Electrons at fillings 1/9, 2/7 and 3/7 of the n = 1 Landau level, with Rytova–Keldysh screening

Spin-polarized electrons on the infinite plane are confined to the n = 1 Landau level, with ν particles per flux quantum. Lengths are in magnetic lengths ℓ, and energies in e²/ℓ. The sheet is polarizable, with screening length 2. The pair potential is v(r) = ∫₀^∞ exp(−z) dz/√(r² + 4z²), with transform v̂(k) = 2π/(k(1 + 2k)). The level's form factor is F = 1 − (1/2)x, with x = k². We bound ε, the least interaction energy per particle less the uniform mean field, in this projected model.

Bounds are rounded outwards: lower ones and their terms down, and upper ones (the trial states' energies) up. Gaps and percentages come from the printed numbers.

The guiding centres Rⱼ have a structure factor s = ⟨|Σⱼ exp(ik·Rⱼ)|²⟩/N ≥ 0, averaged over angles and without the mean density's peak. Write x = k² and [f] = ∫s f exp(−x/2) dx. A particle has on average aₘ = 2ν − 2(−1)ᵐ + [Lₘ] ≥ 0 partners of relative angular momentum m, with Laguerre's Lₘ(x). The statistics make aₘ = 0 for even m. With U = (1 − (1/2)x)² v̂/(4π), ε = ε₀ + [U]/2, where ε₀ = −½∫U exp(−x/2) dx = −0.22475, rounded down. Since s ≥ 0, any W ≤ U has [W] ≤ [U]. A certificate is a W whose moment the constraints bound from below. Interval arithmetic proves each inequality for all x > 0.

Those are the pair constraints. For three-fermion operators O, ⟨O†O + OO†⟩ ≥ 0 gives matrix conditions on the same unknowns. T2 is for a pair with odd m and a hole with angular momentum j about it, up to some m + j. Its diagonal is aₘ/4 + [ψ] ≥ 1, where ψ = 2(i!/(i + l)!) xˡ Lᵢ⁽ˡ⁾(x)² exp(−x/2), i = min(m, j) and l = |m − j|. T1 is for three particles, up to some total angular momentum, and starts with 3a₁ + a₃ ≥ 16 − 16/(3ν).

ν = 1/9.
W = 0.108L₀ + 0.0636L₁ + 0.0589L₂ + 0.0318L₃ + 0.0169L₄ + 0.0089L₅ + 0.0039L₆ + 0.0015L₇ = 0.2935 − 0.4228x + 0.4347x²/2 − 0.3189x³/6 + 0.1724x⁴/24 − 0.0638x⁵/120 + 0.0144x⁶/720 − 0.0015x⁷/5040 ≤ U

x | 0.5 | 1 | 2 | 3.9 | 7 | 9.5 | 15
U | 0.1648 | 0.0417 | 0 | 0.0462 | 0.1877 | 0.3184 | 0.6237
W | 0.1302 | 0.0416 | −0.0087 | 0.0461 | 0.1729 | 0.3161 | 0.3574

So [W] = 0.1638 − 0.587ν + 0.0636a₁ + 0.0318a₃ + 0.0089a₅ + 0.0015a₇, and ε ≥ −0.22475 + 0.04928 = −0.17547.

ν = 2/7.
W = 0.02655L₀ + 0.00552L₁ + 0.01985L₂ + 0.00602L₃ + 0.00144L₄ + 0.00021L₅ = 0.05959 − 0.07009x + 0.04865x²/2 − 0.01388x³/6 + 0.00249x⁴/24 − 0.00021x⁵/120 ≤ U

x | 0.5 | 1 | 2.2 | 4 | 7.8 | 10 | 15 | 20.1
U | 0.1648 | 0.0417 | 0.0008 | 0.0500 | 0.2286 | 0.3454 | 0.6237 | 0.9165
W | 0.0303 | 0.0116 | 0.0008 | 0.0451 | 0.2285 | 0.3404 | 0.5973 | 0.8858

So [W] = 0.07218 − 0.11918ν + 0.00552a₁ + 0.00602a₃ + 0.00021a₅, and ε ≥ −0.22475 + 0.01906 = −0.20569.

ν = 3/7. Use T2 for m = 1 and j = 2, with ψ = x(2 − x)² exp(−x/2). The optimum with pair constraints alone violates it, with a₁/4 + [ψ] = 0.696.
W = 0.01834L₀ + 0.005855L₁ + 0.01254L₂ + 0.00142L₃ + 0.01238ψ = 0.038155 − 0.035195x + 0.0168x²/2 − 0.00142x³/6 + 0.01238ψ ≤ U

x | 0.5 | 1 | 1.8 | 4 | 7.1 | 10 | 13.4
U | 0.1648 | 0.0417 | 0.0010 | 0.0500 | 0.1928 | 0.3454 | 0.5333
W | 0.0335 | 0.0186 | 0.0010 | 0.0434 | 0.1927 | 0.3429 | 0.5319

So [W] ≥ 0.03015 + 0.0005a₃ + 0.01238(a₁/4 + [ψ] − 1) + 0.00092(3a₁ + a₃ − 32/9), and ε ≥ −0.22475 + 0.01507 = −0.20968.

Upper bounds come from Hartree–Fock states. Uniform occupation gives νε₀, and each density wave adds its direct energy less its exchange.

State | ν = 1/9 | ν = 2/7 | ν = 3/7
uniform occupation | −0.0249 | −0.0642 | −0.0963
stripes | −0.1401 (period 6.9) | −0.1759 (period 5.3) | −0.1890 (period 5.2)
triangular Wigner crystal | −0.1658 | −0.1890 | −0.1917
triangular crystal of 2-particle bubbles | −0.1117 | −0.1813 | −0.1945
triangular crystal of 3-particle bubbles | – | −0.1597 | −0.1887

Optimized lower bounds follow, first from the pair constraints up to a given m, and last with one group of them left out.

Constraints | ν = 1/9 | ν = 2/7 | ν = 3/7 | Time
s ≥ 0 alone | −0.2248 | −0.2248 | −0.2248 | –
m ≤ 1 | −0.2248 | −0.2248 | −0.2248 | 0.04 s
m ≤ 3 | −0.1930 | −0.2064 | −0.2114 | 0.05 s
m ≤ 5 | −0.1810 | −0.2057 | −0.2113 | 0.06 s
m ≤ 7 | −0.1753 | −0.2054 | −0.2112 | 0.08 s
m ≤ 11 | −0.1715 | −0.2052 | −0.2112 | 0.1 s
m ≤ 15 | −0.1709 | −0.2051 | −0.2112 | 0.1 s
m ≤ 19 | −0.1709 | −0.2051 | −0.2111 | 0.2 s
pairs and T1 to 15 | −0.1709 | −0.2051 | −0.2094 | 0.3 s
pairs and T2 to 4 | −0.1709 | −0.2051 | −0.2096 | 0.1 s
pairs and T2 to 10 | −0.1709 | −0.2028 | −0.2073 | 0.3 s
pairs and T1 to 15 and T2 to 16 | −0.1709 | −0.2009 | −0.2057 | 1.5 s
m ≤ 19 without the statistics' zeros | −0.1709 | −0.2055 | −0.2112 | –
m ≤ 19 without aₘ ≥ 0 | −0.2052 | −0.2091 | −0.2122 | –

With gaps relative to the best trial state's gain over uniform occupation:
At ν = 1/9, −0.1709 ≤ ε ≤ −0.1658 (3.6%); T1 and T2 add nothing visible to the pair constraints.
At ν = 2/7, −0.2009 ≤ ε ≤ −0.1890 (9.5%); T1 and T2 close 26% of the gap that pairs leave.
At ν = 3/7, −0.2057 ≤ ε ≤ −0.1945 (11%); T1 and T2 close 33% of the gap that pairs leave.

The first amplitudes at the relaxations' optima are uncertified, and 0 means under 0.0005.

m | 1 | 3 | 5 | 7
pseudopotential Vₘ | 0.310 | 0.248 | 0.201 | 0.174
ν = 1/9: aₘ with pair constraints | 0 | 0 | 0 | 0
with T1 and T2 | 0 | 0 | 0 | 0
in the best trial state | 0 | 0.0007 | 0.01 | 0.06
ν = 2/7: aₘ with pair constraints | 0 | 0 | 2.73 | 3.58
with T1 and T2 | 0.25 | 0 | 2.62 | 1.23
in the best trial state | 0.13 | 0.89 | 1.81 | 1.74
ν = 3/7: aₘ with pair constraints | 0.88 | 0 | 5.11 | 1.89
with T1 and T2 | 1.04 | 0.73 | 2.89 | 1.73
in the best trial state | 1.21 | 1.09 | 1.87 | 2.22